Delsarte–Yudin bounds for 79 particles on the sphere S² with the double-Gaussian potential exp(−2.5r²) − 0.5 exp(−7.5r²)

N = 79 classical particles lie on the unit sphere in ℝ³, and r is the chord between two. The energy E sums exp(−2.5r²) − 0.5 exp(−7.5r²) over all 3081 pairs, and E₀ is its minimum. Particles may coincide.

Bounds are rounded outwards (lower ones down, upper ones up). Gaps and the slack on the trial come from the printed bounds.

Write exp(−2.5r²) − 0.5 exp(−7.5r²) as f(t), with t = x·y = 1 − r²/2. The zonal polynomials of S² are P₁ = t, P₂ = (3t² − 1)/2, P₃ = (5t³ − 3t)/2, P₄ = (35t⁴ − 30t² + 3)/8, P₅ = (63t⁵ − 70t³ + 15t)/8, … By the addition theorem, each structure factor S_k = 1 + (2/79) Σ_pairs P_k(t) is a sum of squares. For h = Σ c_k P_k,
E = 3120.5 c₀ − 39.5 h(1) + Σ_pairs (f − h) + 39.5 Σ_(k≥1) c_k S_k,
so E₀ ≥ 3120.5 c₀ − 39.5 h(1) if h ≤ f and c₁, c₂, … ≥ 0. Numerically f = 0.0833 + 0.193 P₁ + 0.192 P₂ + 0.119 P₃ + 0.0393 P₄ − 0.0107 P₅ − 0.0297 P₆ − 0.0299 P₇ + … The negative P₅ term rules out h = f.

Linear programs find h, and interval arithmetic proves h ≤ f. The dual optimum (uncertified) gives a particle w partners at each contact point t, and its first negative S_k shows the least degree worth trying next.
degree | t (w) with w ≥ 0.01 | f(t) | lower bound | next S_k ≤ −0.002 (k ≤ 30) | seconds
1 | −0.013 (78) | 0.006 | 19 | S₂ = −38 | 0.07
2 | −1 (19.5), 0.316 (58.5) | 5×10⁻⁵, 0.033 | 75 | S₃ = −42 | 0.07
3 | −0.584 (38.9), 0.552 (39), 1 (0.19) | 0.0004, 0.106, 0.5 | 167.3 | S₄ = −28 | 0.05
4 | −1 (6.7), −0.442 (33.1), 0.452 (32.7), 1 (5.5) | 5×10⁻⁵, 0.001, 0.064, 0.5 | 193.016 | S₅ = −0.87 | 0.05
5 | −1 (6.6), −0.447 (32.9), 0.447 (32.9), 1 (5.6) | 5×10⁻⁵, 0.001, 0.063, 0.5 | 193.025 | – | 0.06

The best of 300 descents puts the particles on 12 sites, to within r = 0.02: 7 sites holding 7 and 5 sites holding 6. Between sites t runs from −1 to 0.486. Its S_k start 0.014, 0.0053, 0.018, 0.025, 0.53, 34, 0.16. Its verified energy gives 193.025 ≤ E₀ ≤ 193.415. Random positions average 256.74, so the correlation energy (the amount that the upper bound saves) is 63.33. Relative to the correlation energy, the gap is 275% at degree 1, 187% at 2, 41% at 3, 0.63% at 4 and 0.62% at 5.

A short certificate is exactly
h = 0.068179 + 0.15976 P₁ + 0.15366 P₂ + 0.09022 P₃ + 0.02818 P₄,
with h ≤ f proved on 16 subintervals. It has h(1) = 0.499999 against f(1) = 0.5, so E₀ ≥ 193.002. Its slack on the trial is 0.413. From unrounded values, the S_k supply 52.2% of that, including S₁ (22.2%), S₂ (7.8%), S₃ (15.4%) and S₄ (6.8%). The table shares out the rest, assigning the trial's pairs to the nearest local minimum of f − h.
t | P₁, P₂, P₃, P₄ | f | h | pairs | share of slack
−1 | −1, 1, −1, 1 | 0.000045 | 0.000039 | 259 | 4.8%
−0.442 | −0.442, −0.207, 0.447, −0.191 | 0.000739 | 0.000732 | 1298 | 14.8%
0.453 | 0.453, −0.192, −0.447, −0.21 | 0.064757 | 0.064755 | 1302 | 28.1%
1 | 1, 1, 1, 1 | 0.500000 | 0.499999 | 222 | 0.1%

The same h gives E₀ ≥ 0.0340895N² − 0.2499995N for every N.
N | lower | trial's sites × occupancy | upper
77 | 182.866 | 6×7 + 5×6 + 1×5 | 183.544
78 | 187.900 | 6×7 + 6×6 | 188.393
79 | 193.002 | 7×7 + 5×6 | 193.415
80 | 198.172 | 8×7 + 4×6 | 198.609
81 | 203.411 | 1×8 + 7×7 + 4×6 | 204.075

Must particles come close? If all pairs have r ≥ r₀, h ≤ f is only needed there, and degree 30 gives E ≥ 193.232 for r₀ = 0.02 and E ≥ 194.310 for r₀ = 0.05. The last exceeds the upper bound, so every ground state has a pair with r < 0.05.